An infinite trigonal-prismatic (1H) layer of BeBr₂, with a cell of 6.3 bohr and model ions

The sheet has two axes of 6.3 bohr at 120°, and each cell holds Be at (0, 0, 0) and Br at (1/3, 2/3, 2.7), (1/3, 2/3, −2.7), given as two fractions of those axes and a height z in bohr. The atoms are clamped model ions, with Z = 2, r_c = 1 for Be, and Z = 7, r_c = 0.8 for Br. They repel as point charges, and attract an electron by −Z[erf(2r/r_c + 2) + erf(2r/r_c − 2)]/2r. Electrons, N = 16 per cell, move in all of three-dimensional space with kinetic energy p²/2 and repulsion 1/r (atomic units). Bound the ground-state energy per cell, e, in the limit of large periodic supercells.

Bounds are rounded outwards (lower ones down, upper ones up). Gaps and percentages come from the printed numbers.

From below. Replace the repulsion by erf(r/s)/r with s = 1.4, which is smaller and has a positive Fourier transform. Its energy then lies above its tangent at any reference charge (Onsager). Neutralize each ion by Gaussian clouds ∝ exp(−r²/w²), with the charges Be 2 (w = 2.6); Br 7 (w = 1.6). The electrons become independent, and a cloud of charge q adds q erf(r/√(w² + s²))/r to its ion's potential, which makes it short-ranged:

r | 0.4 | 0.8 | 2 | 3 | 4
Be | 0.54 | 0.031 | −0.34 | −0.10 | −0.028
Br | 2.3 | −0.83 | −0.64 | −0.11 | −0.014

The constants per cell are −N/(s√π) = −6.448 for the electrons' self-energy, −21.353 for the clouds', and 1.180 from the leftover repulsions Σqq′ erfc(d/√(w² + w′² + s²))/d between sites at distance d. They come from these pairs, at unrounded d:

pair | d | number per cell | energy
Be–Br | 4.530 | 6 | 1.047
Br–Br | 5.400 | 1 | 0.037
Be–Be | 6.300 | 3 | 0.045
Br–Br | 6.300 | 6 | 0.038
Be–Br | 7.760 | 6 | 0.012
others | – | – | 0.0009

Neumann walls can only lower the levels, so cut space at a centred slab of thickness 15. Outside it the potential exceeds −0.0022, so nothing there lies below the Fermi level, −0.140. Each screened ion's potential is negative from the walls on, so adding its mirror images lowers the potential inside and makes it periodic. Those bands are certified with 1907 cosine and plane waves, where a Schur complement for the others costs 0.011, and on 100 k-points, where concavity in k costs 0.035. With both allowances they sum to at least −5.767, and the occupied ones, with all but the farthest waves' part of that complement, are:

band | parity | near k = 0 | sampled range | electrons | energy
1 | even in z | −0.768 | −0.768 to −0.730 | 2 | −1.486
2 | odd in z | −0.727 | −0.727 to −0.695 | 2 | −1.412
3 | even in z | −0.333 | −0.353 to −0.316 | 2 | −0.660
4 | odd in z | −0.191 | −0.290 to −0.188 | 2 | −0.502
5 | even in z | −0.171 | −0.288 to −0.171 | 2 | −0.544
6 | even in z | −0.171 | −0.276 to −0.171 | 2 | −0.443
7 | odd in z | −0.140 | −0.236 to −0.140 | 2 | −0.373
8 | odd in z | −0.140 | −0.166 to −0.140 | 2 | −0.312
The energies total −5.732. Concavity, the farthest waves and rounding take off another 0.035.

From above. Take Bloch orbitals that vanish on the walls (1810 waves, periodic parts frozen around each of 25 k-points). Confining the electric field to the slab can only raise its energy (Thomson), which bounds the electrostatics by an Ewald sum over mirror images, whose cores only repel. The freezing damps exchange at separation r by no more than a factor 1 − (r/15)², and what lies beyond is negative and dropped.

trial state | kinetic | ions and Hartree ≤ | exchange ≤ | e ≤ | time
unpolarized | 9.414 | −31.478 | −5.224 | −27.28 | 46 s

The lower bound depends on the clouds as follows, each with its own s. The sums list the three constants in the order above, and gaps are relative to the trial state's exchange energy.

clouds | s | constants + bands | e ≥ | gap to −27.28, over 5.224 | time
points (w = 0) | 2.2 | −4.103 − 26.158 + 0.074 − 5.870 | −36.06 | 168% | 8 s
Be 2 (w = 2.6); Br 7 (w = 1.6) | 1.4 | −6.448 − 21.353 + 1.180 − 5.767 | −32.39 | 98% | 7 s

At fixed clouds, s trades two losses, measured here in the best trial state: the dropped repulsion erfc(r/s)/r, mirror images included, and the energy of the density's fluctuations about its mean.

s | dropped repulsion | fluctuations | constants + bands | e ≥
0.63 | 0.460 | 9.50 | −14.329 − 24.145 + 0.794 − 1.307 | −38.99
0.98 | 1.12 | 4.81 | −9.211 − 23.016 + 0.923 − 2.455 | −33.76
1.4 | 2.28 | 2.58 | −6.448 − 21.353 + 1.180 − 5.767 | −32.39
1.8 | 3.71 | 1.60 | −5.015 − 19.674 + 1.562 − 9.961 | −33.09
2.1 | 4.95 | 1.18 | −4.299 − 18.443 + 1.966 − 13.381 | −34.16

The walls can also be moved in. The spreads are the electrons' uncertified rms z.

slab | potential outside ≥ | e ≥ (Neumann) | spread | e ≤ (Dirichlet) | spread
11 | −0.17 | −32.64 | some at the floor | −26.95 | 2.74
13 | −0.022 | −32.42 | 2.84 | −27.24 | 2.81
15 | −0.0022 | −32.39 | 2.82 | −27.28 | 2.84

So −32.39 ≤ e ≤ −27.28, a gap of 0.319 per electron. Per cell it is 98% of the trial exchange energy and 19% of the upper bound's size. Narrowing the slab to 11 costs 0.25 below and 0.33 above, and there the proved floor outside, which is not sharp, limits the Fermi level. At s = 1.4 the two losses make up 44.6% and 50.5% of the gap, and the band sum's allowances 0.9%, which leaves 4.0% for the rest.